⁵⁷Fe in the f7/2–p3/2 shell model with a surface delta force, spin 5/2

⁵⁷Fe is modelled as six protons and eleven neutrons outside an inert ⁴⁰Ca core, in the finite basis of the orbits 0f7/2 and 1p3/2 at ε = 0 and 2.1 MeV. They interact only through the surface delta force −4πA δ(Ω₁₂), with all radial integrals set to 1 and A = 0.7 MeV for pairs of isospin 0 and 0.5 MeV for isospin 1. Bound E, the lowest of the 129 levels with spin I = 5/2.

Bounds are rounded outwards (lower ones down, upper ones up). Gaps come from the printed numbers.

Diagonal elements of the interaction V, in MeV:
f7/2–f7/2, J = 0…7: −2.00, −1.47, −0.48, −0.69, −0.23, −0.66, −0.12, −1.14
f7/2–p3/2, J = 2…5: −0.96, −1.07, −0.09, −1.87 (T = 0) and −1.03, 0, −0.32, 0 (T = 1)
p3/2–p3/2, J = 0…3: −1.00, −0.84, −0.20, −0.84
Between J = 0 pairs in f7/2, p3/2, V ≈ [−2.00, −1.41; −1.41, −1.00].

Average over all determinants of protons (f7/2)⁶, neutrons (f7/2)⁸ (p3/2)³. Pair counts times means of the unrounded V, isospin 0 then 1, are 27·(−0.933) + 64·(−0.286) for f7/2–f7/2, 9·(−1.050) + 33·(−0.250) for f7/2–p3/2 and 3·(−0.333) for p3/2–p3/2. With Σε = 6.3, this centroid, taken without regard to spin, is −55.89.

H is the sum over 136 pairs of V + (ε₁ + ε₂)/16, whose lowest eigenvalues, with their (J, T), are at least −2.918 (0, 1), −2.427 (3, 0), −2.419 (5, 0) and −2.204 (1, 0). So E ≥ 136·(−2.918) ≥ −396.85. By Sasaki's bound one pair state holds at most (17 − 1)/2 = 8 pairs, so filling the multiplets gives E ≥ 24·(−2.918) + 56·(−2.427) + 56·(−2.419) ≥ −341.41.

Minimizing ⟨H⟩ over two-body density matrices that obey necessary conditions gives a lower bound. Coupled to good angular momentum, the matrix has 30 entries, with ⟨I²⟩ = 35/4 (which fixes the spin only on average) and ⟨T²⟩ ≥ 35/4. D, Q and G require ⟨O†O⟩ ≥ 0 for O = aa, a†a† and a†a, and T1 and T2 require ⟨O†O + OO†⟩ ≥ 0 for a†a†a† and a†a†a, in blocks labelled by the rank and isospin of O. Where a row's optimum clearly violates a block not yet imposed, one is named. The last row gives up isospin averaging, to fix exactly Z = 6 valence protons.
conditions | blocks, largest size | E ≥ | gap | violated eigenvalue | time
D | 12, 3 | −245.99 | 6665% | G(1, 0): −11 | 20 ms
DQ | 24, 3 | −82.95 | 863% | G(1, 0): −2.1 | 30 ms
DG | 28, 4 | −73.12 | 513% | Q(3, 0): −0.29 | 40 ms
DQG | 40, 4 | −65.25 | 233% | T2(5/2, 1/2): −0.16 | 50 ms
+T1 | 58, 12 | −65.19 | 231% | T2(5/2, 1/2): −0.13 | 90 ms
+T2 | 79, 34 | −63.16 | 159% | – | 0.3 s
+sharp Z | 86, 68 | −60.08 | 49% | – | 2 s
From above, diagonalization (886 states, 0.2 s) gives −58.70. So −60.08 ≤ E ≤ −58.70 MeV, with the lower bound from the +sharp Z row, whose own certificate isn't printed. Gaps to that upper bound are shares of 2.81 MeV, the trial state's gain below the centroid.

In the trial state, the DQG certificate's squares make up its gap of 6.55 MeV (Q 53%, G 47%). Of its 16 G blocks, these matter most. Listed, from unrounded values, are the lowest eigenvalue at the DQ optimum, the MeV lost if the block is dropped, its squares' value in the trial state, and the main transitions in its leading square.
block | eigenvalue | loss | value | transitions
(3, 0) | −2.11 | 2.9 | 1.61 | 44% p3/2→f7/2, 34% f7/2→f7/2, 18% p3/2→p3/2
(5, 0) | −0.69 | 2.4 | 0.93 | 80% p3/2→f7/2, 14% f7/2→p3/2, 6% f7/2→f7/2
(2, 0) | −0.89 | 0.52 | 0.23 | 66% p3/2→p3/2, 24% p3/2→f7/2, 10% f7/2→f7/2
(1, 0) | −2.13 | 0.35 | 0.30 | 94% f7/2→f7/2, 6% p3/2→p3/2

The orbits' occupations (uncertified), and the number of pairs in the fullest J = 0 isotriplet:
optimum | f7/2 | p3/2 | pairs
DQ | 13.00 | 4.00 | 14.15
DQG | 12.98 | 4.02 | 3.51
+T1 | 12.92 | 4.08 | 3.43
+T2 | 12.82 | 4.18 | 2.86
diagonalization | 13.24 | 3.76 | 2.18

With ⟨H⟩ ≤ −58.7 added, the last rung proves that the lowest state has, on average, 11.83 to 13.97 nucleons in f7/2 and 3.03 to 5.17 in p3/2.